Building the Kantorovich potential of three electrons on 12 sites of a simple cubic lattice

A finite lattice model has three electrons, at most one per site. The sites are A (0,0,0), B (1,0,0), C (0,1,0), D (0,0,1), E (1,0,1), F (0,1,1), G (1,1,1), H (0,0,2), J (1,0,2), K (0,1,2), L (1,1,2), M (1,2,2). The Coulomb pair energy 120/r is rounded to w = 120, 85, 69, 60, 54, 49, 42, 40 at squared distances r² = 1, 2, 3, 4, 5, 6, 8, 9. The mean occupations are ρ = A 0.2, B 0.2, C 0.2, D 0.3, E 0.3, F 0.35, G 0.35, H 0.25, J 0.25, K 0.25, L 0.25, M 0.1. A plan is a mixture of configurations (lists of occupied sites) with these means, and V is the least mean repulsion of any plan. No quantum state with these occupations has less.

The pair energies are
    B   C   D   E   F   G   H   J   K   L   M
A 120 120 120  85  85  69  60  54  54  49  40
B      85  85 120  69  85  54  60  49  54  42
C          85  69 120  85  54  49  60  54  49
D             120 120  85 120  85  85  69  49
E                  85 120  85 120  69  85  54
F                     120  85  69 120  85  69
G                          69  85  85 120  85
H                             120 120  85  54
J                                  85 120  60
K                                     120  85
L                                         120

Given any potential u on the sites, call a configuration's repulsion minus its sum of u its net energy. If c is the lowest of the 220 net energies, averaging gives V ≥ c + Σ u_i ρ_i. Start from the Hartree potential Σ_{j≠i} w_ij ρ_j, rounded: u = A 222, B 215, C 218, D 260, E 258, F 255, G 250, H 236, J 235, K 240, L 243, M 191. The lowest is CEK, with c = 198 − 218 − 258 − 240 = −518, so V ≥ −518 + 720.75 = 202.75.

If every lowest configuration has at most k electrons in a set S, but ρ(S) > k, raising u on S by δ gains δ(ρ(S) − k), until a fuller configuration ties. Each step scans many sets for an S with a large gain. It lists the configurations that are lowest, then one that ties with them soonest and its present net energy.
1. S = DEFGHJM has ρ = 1.9 but gets 1 from CEK. AGH has 2 there, at 198 − 222 − 250 − 236 = −510, so δ = 8. Now u = (222, 215, 218, 268, 266, 263, 258, 244, 243, 240, 243, 199), c = −526, V ≥ 209.95.
2. S = DFGKLM has ρ = 1.6 but gets 1 from AGH, CEK. CDL has 2 there, at 208 − 218 − 268 − 243 = −521, so δ = 5. Now u = (222, 215, 218, 273, 266, 268, 263, 244, 243, 245, 248, 204), c = −531, V ≥ 212.95.
3. S = BDEFGHJKL has ρ = 2.5 but gets 2 from AGH, CDL, CEK. BDL has 3 there, at 208 − 215 − 273 − 248 = −528, so δ = 3. Now u = (222, 218, 218, 276, 269, 271, 266, 247, 246, 248, 251, 204), c = −537, V ≥ 214.45.
4. S = HJKLM has ρ = 1.1 but gets 1 from AGH, BDL, BFJ, CDL, CEK. DJM has 2 there, at 194 − 276 − 246 − 204 = −532, so δ = 5. Now u = (222, 218, 218, 276, 269, 271, 266, 252, 251, 253, 256, 209), c = −542, V ≥ 214.95.
5. S = DEFG has ρ = 1.3 but gets 1 from AGH, BDL, BFJ, CDL, CEK, DJM. EFL has 2 there, at 255 − 269 − 271 − 256 = −541, so δ = 1. Now u = (222, 218, 218, 277, 270, 272, 267, 252, 251, 253, 256, 209), c = −543, V ≥ 215.25.
6. S = DFHK has ρ = 1.15 but gets 1 from AGH, BDL, BFJ, CDL, CEK, DJM, EFL, EFM. DGK has 2 there, at 255 − 277 − 267 − 253 = −542, so δ = 1. Now u = (222, 218, 218, 278, 270, 273, 267, 253, 251, 254, 256, 209), c = −544, V ≥ 215.4.

No set is short now, yet the lowest configurations still can't be mixed into ρ. Maximizing over all potentials at once, a linear program, gives u = (211.5, 215, 220.5, 273, 267.5, 273, 272, 258, 253.5, 253.5, 258, 211), c = −543.5 and V ≥ 215.65. Its lowest configurations do yield a plan, which attains that bound:
probability | configuration | repulsion | sum of u
0.2 | AGH | 69 + 60 + 69 = 198 | 741.5
0.2 | BFJ | 69 + 60 + 69 = 198 | 741.5
0.15 | DGK | 85 + 85 + 85 = 255 | 798.5
0.15 | EFL | 85 + 85 + 85 = 255 | 798.5
0.1 | CDL | 85 + 54 + 69 = 208 | 751.5
0.1 | CEK | 69 + 60 + 69 = 198 | 741.5
0.05 | DJM | 85 + 49 + 60 = 194 | 737.5
0.05 | EHM | 85 + 54 + 54 = 193 | 736.5
Hence V = 0.2·198 + 0.2·198 + 0.15·255 + 0.15·255 + 0.1·208 + 0.1·198 + 0.05·194 + 0.05·193 = 215.65, which is 144.58 below the mean field, Σ_{i<j} w_ij ρ_i ρ_j ≈ 360.23. Relative to that 144.58, the gap was 8.9% initially, 3.9% after step 1, 0.83% after step 3, 0.28% after step 5 and 0.17% after step 6.

Other starting points would have given:
trial potential | u, rounded | lowest | V ≥ | gap
zero | 0, 0, 0, 0, 0, 0, 0, 0, 0, 0, 0, 0 | BHM | 150 | 45%
the Fermi–Amaldi potential, 2/3 of Σ_{j≠i} w_ij ρ_j | 148, 143, 145, 174, 172, 170, 166, 157, 157, 160, 162, 127 | CEK | 201.3 | 9.9%
the potential of ρ less the one unit of charge nearest the site (its own first) | 129, 129, 131, 176, 174, 177, 172, 146, 145, 150, 153, 106 | CEK | 207.05 | 5.9%